Choosing moments to bound the energy of cytosine in the Hubbard model

The molecule is C₄H₅N₃O, with the SMILES NC1=NC(=O)NC=C1. Its eight heavy atoms, numbered in that order, have one π orbital each, and the eight bonds are 1–2–3–4–5, 6–7–8, 2–8 and 4–6. The Hamiltonian is H = −t Σ hᵢⱼ + Σ εᵢnᵢ + U Σ nᵢ↑nᵢ↓, where hᵢⱼ = Σσ (c†ᵢσ cⱼσ + h.c.) hops along a bond. Here t = 1 and U = 1, so energies are in units of t. The site energy εᵢ is −2 on nitrogens 1 and 6, −0.5 on nitrogen 3, −1 on oxygen 5, and 0 elsewhere.

E₀ is the lowest energy of this finite lattice model with 10 π electrons. Which of 12 families of constraints raise a lower bound on it most cheaply?

Bounds are rounded outwards (lower ones down, upper ones up). Unless stated otherwise, gaps and percentages come from the printed numbers.

The Hückel levels are −2.967, −2.539, −1.659, −1.216, −0.772, 0.684, 1.099 and 1.870, so 10 free electrons close a shell below a gap of 1.456, at a total of −18.31. With the interaction, the best determinant found gives E₀ ≤ −14.82515, and a Lanczos vector of spin 0 over 3136 determinants gives E₀ ≤ −14.90613. Their difference, 0.08098, serves as the correlation energy.

A ground state makes the matrix ⟨A†B⟩ positive semidefinite for A, B in any list of operators, and has ⟨A†(Σnᵢ − 10)⟩ = 0, so the least ⟨H⟩ under these conditions is a lower bound. The first list has 1, cᵢσ, nᵢ, nᵢ↑nᵢ↓, cᵢ↑cᵢ↓, the spins Sᵢ and their adjoints. Averaging over spin rotations leaves 212 unknown moments, and the bound is −15.95648. No state has the optimal moments found. They make atom 2 empty, single and double with probabilities p₀ = 0.000, p₁ = 1.000 and p₂ = 0.000, for which Cauchy–Schwarz limits √(⟨h₁₂⟩² + ⟨h₂₃⟩² + ⟨h₂₈⟩²) to √(8p₁)(√p₀ + √p₂) = 0.00, yet they have √(0.786² + 1.364² + 1.059²) = 1.90.

At atom 2 the equations of motion are
  [c₂↑, H] = −c₁↑ − c₃↑ − c₈↑ + n₂↓c₂↑,
  [n₂↓c₂↑, H] = n₂↓c₂↑ − (n₂↓c₁↑ − S⁻₂c₁↓ + c†₁↓c₂↑c₂↓) − (n₂↓c₃↑ − S⁻₂c₃↓ + c†₃↓c₂↑c₂↓) − (n₂↓c₈↑ − S⁻₂c₈↓ + c†₈↓c₂↑c₂↓).
They suggest some of these 12 candidates, each taken together with adjoints, spin-rotated images and i ↔ j:
- Hubbard operators: nᵢ↓cᵢ↑ on the 8 atoms
- singlet pairs: cᵢ↑cⱼ↓ − cᵢ↓cⱼ↑ on the 8 bonds
- triplet pairs: cᵢ↑cⱼ↑ on the 8 bonds
- spin-dressed electrons: Sᶻᵢcⱼ↑ + S⁻ᵢcⱼ↓ on the 8 bonds
- charge-dressed electrons: nᵢcⱼ↑ on the 8 bonds
- pair-dressed holes: c†ⱼ↓cᵢ↑cᵢ↓ on the 8 bonds
- spin-3/2 operators: S⁺ᵢcⱼ↓ on the 8 bonds
- spin-dressed Hubbard operators: Sᶻᵢ(nⱼ↓ − ½)cⱼ↑ + S⁻ᵢ(nⱼ↑ − ½)cⱼ↓ on the 8 bonds
- distant charge dressings: nᵢcₖ↑ on the 10 pairs i, k two bonds apart
- distant hops: c†ᵢσ cₖσ′ on the 10 pairs i, k two bonds apart
- two-site density matrices: ρ ⪰ 0 on the 8 bonds
- three-site density matrices: ρ ⪰ 0 on the 10 connected triples

Each round tries every candidate left. The table gives the share of the remaining gap that it closes, and in brackets the moments that it adds. Of those that close at least 2% and a third of the round's largest share, the best per added moment is kept. A row ends when its family is kept. We stop after six rounds. Figures for sets whose bounds aren't printed use unrounded values.

candidate | round 1 | round 2 | round 3 | round 4 | round 5 | round 6
Hubbard operators | 95% (84) | 93% (60)
singlet pairs | 31% (92) | 18% (76) | 0% (76) | 2% (76) | 0% (76) | 0.2% (46)
triplet pairs | 0% (28) | 3% (28) | 0% (28) | 0% (28) | 0% (28) | 0% (18)
spin-dressed electrons | 0% (222) | 51% (198) | 65% (294)
charge-dressed electrons | 46% (222) | 28% (198) | 42% (294) | 26% (448) | 16% (612) | 12% (472)
pair-dressed holes | 50% (204) | 30% (188) | 21% (284) | 22% (438) | 13% (602) | 15% (472)
spin-3/2 operators | 0% (158) | 3% (142) | 0% (142) | 4% (72) | 3% (72) | 0% (72)
spin-dressed Hubbard operators | 0% (262) | 22% (238) | 35% (294) | 32% (398)
distant charge dressings | 4% (301) | 2% (301) | 10% (367) | 10% (615) | 18% (795) | 20% (695)
distant hops | 2% (335) | 6% (335) | 0% (315) | 1% (275) | 0.1% (275) | 0% (265)
two-site density matrices | 39% (24)
three-site density matrices | 72% (734) | 54% (710) | 25% (680) | 21% (570) | 17% (500)

round | added | moments | largest block | seconds for the kept set | E₀ ≥ | gap/correlation energy
1 | two-site density matrices | 236 | 16 | 0.2 | −15.54212 | 785%
2 | Hubbard operators | 296 | 16 | 0.3 | −14.95261 | 57%
3 | spin-dressed electrons | 590 | 32 | 0.5 | −14.92245 | 20%
4 | spin-dressed Hubbard operators | 988 | 48 | 1.8 | −14.91718 | 14%
5 | three-site density matrices | 1488 | 48 | 4.1 | −14.91526 | 11%
6 | pair-dressed holes | 1960 | 64 | 6.2 | −14.91392 | 9.6%

The spin-dressed electrons work together with the two-site density matrices: they raise the bound by under 0.001 in round 1, but by 0.323 in round 2. Once the Hubbard operators are in, the gain from three-site density matrices falls from 0.346 to 0.012. Leaving one family out of the final set multiplies its gap by 1.00 (two-site density matrices), 5.0 (Hubbard operators), 2.1 (spin-dressed electrons), 1.20 (spin-dressed Hubbard operators), 1.23 (three-site density matrices) and 1.17 (pair-dressed holes).

Here are some uncertified moments of the optima found, beside the trial state's. Spin correlations are left out where the energy needn't fix them yet.

moment | round 1 | round 2 | round 6 | trial state
⟨n₁⟩ | 1.863 | 1.839 | 1.837 | 1.836
⟨n₂⟩ | 0.916 | 0.838 | 0.829 | 0.827
⟨n₃⟩ | 1.130 | 1.270 | 1.282 | 1.284
⟨n₄⟩ | 0.863 | 0.828 | 0.824 | 0.822
⟨n₅⟩ | 1.655 | 1.646 | 1.649 | 1.650
⟨n₆⟩ | 1.586 | 1.655 | 1.655 | 1.657
⟨n₇⟩ | 0.924 | 0.857 | 0.851 | 0.850
⟨n₁↑n₁↓⟩ | 0.866 | 0.843 | 0.841 | 0.841
⟨n₂↑n₂↓⟩ | 0.058 | 0.135 | 0.147 | 0.148
⟨n₃↑n₃↓⟩ | 0.147 | 0.358 | 0.380 | 0.386
⟨n₄↑n₄↓⟩ | 0.081 | 0.142 | 0.146 | 0.147
⟨n₅↑n₅↓⟩ | 0.670 | 0.663 | 0.669 | 0.670
⟨n₆↑n₆↓⟩ | 0.591 | 0.673 | 0.677 | 0.679
⟨n₇↑n₇↓⟩ | 0.054 | 0.131 | 0.144 | 0.146
⟨h₁₂⟩ | 0.733 | 0.848 | 0.854 | 0.857
⟨h₂₃⟩ | 1.297 | 1.258 | 1.266 | 1.268
⟨h₂₈⟩ | 1.161 | 1.062 | 1.061 | 1.056
⟨h₃₄⟩ | 1.192 | 1.105 | 1.106 | 1.106
⟨h₄₅⟩ | 1.174 | 1.256 | 1.253 | 1.256
⟨h₄₆⟩ | 0.945 | 0.876 | 0.883 | 0.882
⟨h₆₇⟩ | 1.028 | 0.960 | 0.955 | 0.953
⟨S₁·S₂⟩ | – | – | −0.072 | −0.073
⟨S₂·S₃⟩ | – | – | −0.182 | −0.179
⟨S₂·S₈⟩ | – | – | −0.127 | −0.123
⟨S₃·S₄⟩ | – | – | −0.136 | −0.133
⟨S₄·S₅⟩ | – | – | −0.166 | −0.167
⟨S₄·S₆⟩ | – | – | −0.080 | −0.079

With the multipliers checked in interval arithmetic, the families kept give −14.91392 ≤ E₀ ≤ −14.90613.